H⁻ with a screening length of 8: a lower bound from the local energy, built term by term

Electrons 1 and 2 move around a fixed nucleus of charge 1. Their distances from it are a and b, and from each other u, and ∇ acts on the coordinates of both. A plasma screens each interaction over a length of 8. E is the ground-state energy. In atomic units
  H = −∇²/2 + V, with V = −exp(−a/8)/a − exp(−b/8)/b + exp(−u/8)/u.
A large variational calculation gives E ≈ −0.41091 (computed). The task is to prove a lower bound without a basis set.

For x ≥ 0, 1 − 2x/(2 + x) ≤ exp(−x) ≤ 1 − 12x/(12 + 6x + x²). So for lower bounds V may be replaced by the smaller, rational
  V = −1/a − 1/b + 1/u − 2/(16 + u) + 96/(768 + 48a + a²) + 96/(768 + 48b + b²).
The configurations are |a − b| ≤ u ≤ a + b. The cosines of the triangle's angles at 1, 2 and the nucleus are c₁ = (a² + u² − b²)/(2au), c₂ = (b² + u² − a²)/(2bu) and c = (a² + b² − u²)/(2ab). The lowest state is unique and has no nodes, so it is a function of a, b and u that is symmetric in a and b. With Δ = ∇²,
  |∇a|² = 1, |∇b|² = 1, |∇u|² = 2, ∇a·∇b = 0, ∇a·∇u = c₁, ∇b·∇u = c₂, Δa = 2/a, Δb = 2/b, Δu = 4/u.

The local energy of φ = exp(−S) is
  W = Hφ/φ = V + ΔS/2 − |∇S|²/2.
For any state ψ of this form, integration by parts gives ⟨ψ|H − W|ψ⟩ = ∫|∇ψ − ψ∇φ/φ|²/2 ≥ 0, so E ≥ inf W (Barta's inequality). Here S must be finite inside the region. It may have cusps, but no kink across a surface, which would add a delta function to W. W is concave in the coefficients of S, so optimizing them is a convex problem with one constraint for each configuration, and only a few constraints are active. Adding a multiple of f to S changes W at the rate Δf/2 − ∇S·∇f. It can raise the best bound by at most its coefficient times the sum of these rates, weighted by the active constraints' Lagrange multipliers. Limits are for ε → 0⁺. Where W diverges, the constraint is that its leading coefficient is not negative, and the rates are those of that coefficient. The rates use the printed coefficients. Multipliers and optimized values are only computed. The multipliers add up to 1, apart from those where W diverges, and negligible ones are left out. “Proved” means that W ≥ the bound, with its denominators cleared, was verified rigorously for all configurations by Bernstein subdivision. Proved bounds are rounded down, and the gaps and their percentages come from the bounds and E as printed.

Start with S = α(a + b) + βu, for which
  W = (α − 1)/a + (α − 1)/b + (2β + 1)/u − α² − β² − αβc₁ − αβc₂ − 2/(16 + u) + 96/(768 + 48a + a²) + 96/(768 + 48b + b²).
With β = 0.005 and α = 1, E ≥ −1.02 is proved, which leaves a gap of 0.61 to the computed E.
At the optimum, the active constraints are:
  (1) a = 2020, b = 2020, u = 40 (1° apart as seen from the nucleus): multiplier 0.99
  (2) a = 500, b = 500, u = 1000 (in line on opposite sides of the nucleus): multiplier 0.01
  (3) a = 2 + ε, b = ε, u = 2 (electron 2 at the nucleus, in line on the same side of the nucleus): εW → α − 1, multiplier 2
Constraint (1) lies on a = b, where
  W = −β²(4b² − u²)/(4b²) + 2(α − 1)/b + (2β + 1)/u − 2/(16 + u) + 192/(768 + 48b + b²) − (α + 0.5βu/b)².

Each new term comes from a scan of simple ones, with constants sized from the variational wave function. Every candidate in turn is added, with all the coefficients roughly optimized, and one is picked by how much of the gap it closes, with a penalty for a long Δf. The other candidates shown are sampled afterwards, favouring those that gain, but leaving out any that beat it or nearly tie. Pairs of the candidates shown are tried too, though some may be skipped. A pair is kept only if it looks clearly better than those tried that include the term picked and have no tiny coefficient. The search also tries dropping a term that it added earlier, or changing any constant in it. These tries are reported only when they are adopted.

Round 1. About 120 candidates are tried for a term γf, including these:
  f = u²/(a + b), Δf = 12/(a + b) − 2u²/(a(a + b)²) − 2u²/(b(a + b)²) − 4u(c₁ + c₂)/(a + b)² + 4u²/(a + b)³.
  f = ln(3 + a + b − u), Δf = 2/(a(3 + a + b − u)) + 2/(b(3 + a + b − u)) − 4/(u(3 + a + b − u)) − 2(2 − c₁ − c₂)/(3 + a + b − u)².
  f = ab/(a + b), Δf = 2(a⁴ + b⁴)/(ab(a + b)³).
  f = ln(10 + a) + ln(10 + b), Δf = 2/(a(10 + a)) − 1/(10 + a)² + 2/(b(10 + b)) − 1/(10 + b)².
  f = b(a − u)/(10 + a + u) + a(b − u)/(10 + b + u).
  f = b(a − u)/(2 + a + u) + a(b − u)/(2 + b + u).
  f = au/(2 + a + u) + bu/(2 + b + u).
With all the coefficients optimized again:
  f | rates at (1), (2), (3) | weighted sum | best γ | bound
  u²/(a + b) | 0.0011, −2.0, −1 | −2.0 | −0.13 | −1.00
  ln(3 + a + b − u) | −0.00050, 0.00067, 0.33 | 0.66 | 0.20 | −0.91
  ab/(a + b) | −0.50, −0.50, 1 | 1.5 | 0.28 | −0.77
  ln(10 + a) + ln(10 + b) | −0.00099, −0.0039, 0.1 | 0.20 | 14 | −0.55
  b(a − u)/(10 + a + u) + a(b − u)/(10 + b + u) | −2.1, 0.67, 0.19 | −1.7 | no gain (meaning under about 1% of what is left to gain)
  b(a − u)/(2 + a + u) + a(b − u)/(2 + b + u) | −2.1, 0.67, 0.75 | −0.57 | no gain
  au/(2 + a + u) + bu/(2 + b + u) | 0.036, −1.3, 0.5 | 1.0 | no gain
Keep ln(10 + a) + ln(10 + b), so that S = α(a + b) + βu + γ(ln(10 + a) + ln(10 + b)).
With γ = 14, β = −0.04 and α = −0.32, E ≥ −0.555 is proved, which leaves a gap of 0.14.
At the optimum, the active constraints are:
  (1) a = 5.6, b = 0.59, u = 5.01 (in line on the same side of the nucleus): multiplier 0.51
  (2) a = 2.25, b = 1.25, u = 3.5 (in line on opposite sides of the nucleus): multiplier 0.46
  (3) a = 1/ε + 0.66, b = 0.66, u = 1/ε (electron 1 far away, in line on the same side of the nucleus): multiplier 0.03
Constraint (1) lies on a = b + ℓ, u = ℓ for some ℓ, where
  W = (α − 1)/b + (2β + 1)/ℓ + γ/(b(10 + b)) − γ/(2(10 + b)²) + γ/((10 + b + ℓ)(b + ℓ)) − γ/(2(10 + b + ℓ)²) − 2/(16 + ℓ) + 96/(768 + 48b + 48ℓ + b² + 2bℓ + ℓ²) + 96/(768 + 48b + b²) + (α − 1)/(b + ℓ) − (α + β + γ/(10 + b + ℓ))²/2 − (α − β + γ/(10 + b))²/2.

Round 2. About 120 candidates are tried for a term δf, including these:
  f = b²/(a + u) + a²/(b + u), Δf = 6/(a + u) − 2b²/(a(a + u)²) − 4b²/(u(a + u)²) − 4bc₂/(a + u)² + 2b²(3 + 2c₁)/(a + u)³ + 6/(b + u) − 2a²/(b(b + u)²) − 4a²/(u(b + u)²) − 4ac₁/(b + u)² + 2a²(3 + 2c₂)/(b + u)³.
  f = (a − b)²/(2 + u), Δf = 4(a − b)/(a(2 + u)) − 4(a − b)/(b(2 + u)) + 4/(2 + u) − 4(a − b)²/(u(2 + u)²) + 4(a − b)(c₂ − c₁)/(2 + u)² + 4(a − b)²/(2 + u)³.
  f = ln(2 + u), Δf = 4/(u(2 + u)) − 2/(2 + u)².
  f = ln(30 + a² + b²), Δf = 12/(30 + a² + b²) − 4a²/(30 + a² + b²)² − 4b²/(30 + a² + b²)².
  f = u²/(3 + a + b + u), Δf = 12/(3 + a + b + u) − 2u²/(a(3 + a + b + u)²) − 2u²/(b(3 + a + b + u)²) − 4u(3 + c₁ + c₂)/(3 + a + b + u)² + 4u²(2 + c₁ + c₂)/(3 + a + b + u)³.
With all the coefficients optimized again:
  f | rates at (1), (2), (3) | weighted sum | best δ | bound
  b²/(a + u) + a²/(b + u) | −2.1, 0.36, −1.2 | −0.94 | −0.15 | −0.500
  (a − b)²/(2 + u) | −1.9, 0.32, −1.6 | −0.87 | −0.098 | −0.503
  ln(2 + u) | 0.11, −0.23, 0 | −0.050 | −0.55 | −0.537
  ln(30 + a² + b²) | −0.037, −0.0026, 0 | −0.020 | −1.4 | −0.538
  u²/(3 + a + b + u) | 0.57, −0.56, 0.83 | 0.058 | 0.37 | −0.540
Keep b²/(a + u) + a²/(b + u), so that S = α(a + b) + βu + γ(ln(10 + a) + ln(10 + b)) + δ(b²/(a + u) + a²/(b + u)).
With δ = −0.15, γ = 5, β = −0.18 and α = 0.46, E ≥ −0.503 is proved, which leaves a gap of 0.092.
At the optimum, the active constraints are:
  (1) a = 4.63, b = 0.89, u = 4.59 (82° apart as seen from the nucleus): multiplier 0.96
  (2) a = 0.7, b = 0.3, u = 1 (in line on opposite sides of the nucleus): multiplier 0.04

Round 3. About 120 candidates are tried for a term ηf, including these:
  f = (a − b)²/(5 + u)², Δf = 4(a − b)/(a(5 + u)²) − 4(a − b)/(b(5 + u)²) + 4/(5 + u)² − 8(a − b)²/(u(5 + u)³) + 8(a − b)(c₂ − c₁)/(5 + u)³ + 12(a − b)²/(5 + u)⁴.
  f = u², Δf = 12. It makes ε²W → −4η² at a = 1/ε + 2, b = 2, u = 1/ε, so η = 0.
  f = u²/(2 + a + b), Δf = 12/(2 + a + b) − 2u²/(a(2 + a + b)²) − 2u²/(b(2 + a + b)²) − 4u(c₁ + c₂)/(2 + a + b)² + 4u²/(2 + a + b)³.
  f = (a − b)²/(10 + u)², Δf = 4(a − b)/(a(10 + u)²) − 4(a − b)/(b(10 + u)²) + 4/(10 + u)² − 8(a − b)²/(u(10 + u)³) + 8(a − b)(c₂ − c₁)/(10 + u)³ + 12(a − b)²/(10 + u)⁴.
  f = ln(5 + a²) + ln(5 + b²), Δf = 6/(5 + a²) − 4a²/(5 + a²)² + 6/(5 + b²) − 4b²/(5 + b²)².
  f = b²/(2 + a + u) + a²/(2 + b + u).
With all the coefficients optimized again:
  f | rates at (1), (2) | weighted sum | best η | bound
  (a − b)²/(5 + u)² | −0.016, 0.017 | −0.015 | −1.0 | −0.488
  u²/(2 + a + b) | 0.23, 0.30 | 0.23 | 0.11 | −0.483
  (a − b)²/(10 + u)² | −0.0069, 0.0050 | −0.0064 | −2.6 | −0.487
  ln(5 + a²) + ln(5 + b²) | 0.050, 0.84 | 0.082 | 0.28 | −0.488
  b²/(2 + a + u) + a²/(2 + b + u) | −0.13, 1.1 | −0.081 | −0.12 | −0.492
Keep u²/(2 + a + b), so that S = α(a + b) + βu + γ(ln(10 + a) + ln(10 + b)) + δ(b²/(a + u) + a²/(b + u)) + ηu²/(2 + a + b).
With η = 0.1, δ = −0.14, γ = 6, β = −0.3 and α = 0.41, E ≥ −0.486 is proved, which leaves a gap of 0.075.

So far, S = 0.41(a + b) − 0.3u + 6(ln(10 + a) + ln(10 + b)) − 0.14(b²/(a + u) + a²/(b + u)) + 0.1u²/(2 + a + b)
gives E ≥ −0.486. The gap is 12% of the first one. Optimized, all the terms give −0.483, and leaving out one that was added earlier would give:
  without ln(10 + a) + ln(10 + b): −0.74
  without b²/(a + u) + a²/(b + u): −0.543

The search went further. Those steps are left out, as each gained little or was not proved, but they did lead to a better bound. The best one proved is E ≥ −0.467, which leaves a gap of 0.056, and comes from
  S = 0.256(a + b) − 0.23u + 7(ln(10 + a) + ln(10 + b)) − 0.05(b²/(a + u) + a²/(b + u)) + 0.03u²/(2 + a + b) − 0.12(a − b)²/(2 + u) + 0.05((a − u)²/(2 + a + u) + (b − u)²/(2 + b + u)).